Barta bounds for the 1sσ level of NB¹¹⁺ at R = 0.25

An electron in ℝ³ has H = −½Δ − 7/r_A − 5/r_B in atomic units, with A and B fixed 0.25 apart. With ξ = (r_A+r_B)/0.25 and η = (r_B−r_A)/0.25, 1sσ is f(ξ)g(η), where f has no node and g has no node. We enclose its energy E without any integral.

Bounds are rounded outwards (lower ones down, upper ones up). Gaps come from the printed bounds.

The atomic ψ = exp(−7r_A) has Hψ/ψ = −49/2 − 5/r_B, which has no floor. With both cusps, exp(−7r_A − 5r_B) has Hψ/ψ = −37 − 35cos θ, where AB subtends θ at the electron, so −72 ≤ E ≤ −2.

For E = −32p², 2r_Ar_B(H−E) acts on fg as the sum of
X = −(ξ²−1)∂² − 2ξ∂ + p²(ξ²−1) − 3ξ and Y = −(1−η²)∂² + 2η∂ + p²(1−η²) − 0.5η.
X's lowest eigenvalue α and Y's lowest β grow with p and cancel at 1sσ, so α + β ≥ 0 at some p proves E ≥ −32p². By Barta's inequality they lie within the ranges of Xf/f and Yg/g for positive trial functions.

From below, take p = 1.205, t = (ξ−1)/(ξ+1) in [0,1), and f = (ξ+1)^(0.25) e^(−1.205ξ)h(t). Then Xf/f has the term (2.41×1.25 − 3)ξ ≥ 0.0125, and the rest is −0.8525 − 0.0625t − [t(1−t)²h″ + (1 − 6.32t + 0.5t²)h′]/h. Put h = exp(∫v dt) with v = 0.01. That makes the rest
−0.8625 + 0.0006t − 0.0048t² − 0.0001t³,
whose turning and end values are −0.8625 at t = 0, −0.8625 at 0.06 and −0.8668 at 1. Adding the ξ term's 0.0125, α ≥ −0.855.
Put g = exp(∫v dη) with v = 0.31 + 0.47η − 0.09η². Then Yg/g = 1.4520 − 0.5η − 1.4520η² − (1−η²)(0.5661 + 0.1114η + 0.1651η² − 0.0846η³ + 0.0081η⁴) + 2η(0.31 + 0.47η − 0.09η²)
= 0.8859 + 0.0086η − 0.1110η² + 0.016η³ + 0.157η⁴ − 0.0846η⁵ + 0.0081η⁶,
whose turning and end values are 1.0000 at η = −1, 0.8638 at −0.55, 0.8861 at 0.04, 0.8675 at 0.71 and 0.8800 at 1. So β ≥ 0.863, α + β ≥ 0.008, and E ≥ −32(1.205)² ≥ −46.47. Here and below, coefficients are shown rounded, but each step and value uses the exact ones.

From above, take p = 1.19, and f = (ξ+1)^(0.26) e^(−1.19ξ)h(t). Then Xf/f has the term (2.38×1.26 − 3)ξ ≤ −0.0012, and the rest is −0.8788 − 0.0676t − [t(1−t)²h″ + (1 − 6.24t + 0.48t²)h′]/h. Put h = exp(∫v dt) with v = 0.01. That makes the rest
−0.8888 − 0.0053t − 0.0046t² − 0.0001t³,
which runs from −0.8888 at t = 0 to −0.8988 at 1. Adding the ξ term's −0.0012, α ≤ −0.890.
Put g = exp(∫v dη) with v = 0.33 + 0.44η − 0.08η². Then Yg/g = 1.4161 − 0.5η − 1.4161η² − (1−η²)(0.5489 + 0.1304η + 0.1408η² − 0.0704η³ + 0.0064η⁴) + 2η(0.33 + 0.44η − 0.08η²)
= 0.8672 + 0.0296η − 0.128η² + 0.0408η³ + 0.1344η⁴ − 0.0704η⁵ + 0.0064η⁶,
whose turning and end values are 0.8800 at η = −1, 0.8146 at −0.69, 0.8690 at 0.13, 0.8598 at 0.63 and 0.8800 at 1. So β ≤ 0.880, α + β ≤ −0.01, and E ≤ −32(1.19)² ≤ −45.31.

At p = 1.205, α's floor −0.855 becomes −0.903 without the coefficient 0.01. At p = 1.205, β's floor 0.863 becomes 0.26 without the coefficient 0.31, −0.06 without the coefficient 0.47 and 0.80 without the coefficient −0.09. Without (ξ+1)^(0.25), Xf/f would fall like −0.59ξ and give no bound.

Tuning p and the polynomials in the two exponents, of the listed degrees in t and η, gives these bounds on E. It starts from a fit to the finite-difference results below. The slack is how far the floors lie under α and β at the true p.
degrees | lower | upper | gap/(−E) | slack under α, β | time
0, 0 | −92.5 | −37.4 | 120% | 0.05, 1 | 4 ms
0, 1 | −72.1 | −41.2 | 67% | 0.05, 0.9 | 30 ms
1, 2 | −47.1 | −44.7 | 5.2% | 0.0006, 0.06 | 80 ms
1, 3 | −46.12 | −45.62 | 1.1% | 0.0006, 0.01 | 80 ms
2, 4 | −45.97 | −45.81 | 0.35% | 1×10⁻⁵, 0.005 | 90 ms
3, 6 | −45.8924 | −45.8844 | 0.017% | <10⁻⁶, 0.0002 | 90 ms
4, 8 | −45.88851 | −45.88817 | 0.00074% | <10⁻⁶, 1×10⁻⁵ | 0.1 s

Finite differences, uncertified, give E ≈ −45.8883 and α = −β ≈ −0.8680. At degree 3, the best Yg/g touches its floor at −0.54 (weight 0.42) and 0.70 (weight 0.58), the weights being the Lagrange multipliers of the search for the highest floor. As a distribution these have ⟨η⟩ = 0.18 and ⟨η²⟩ = 0.41, against the true 0.22 and 0.39.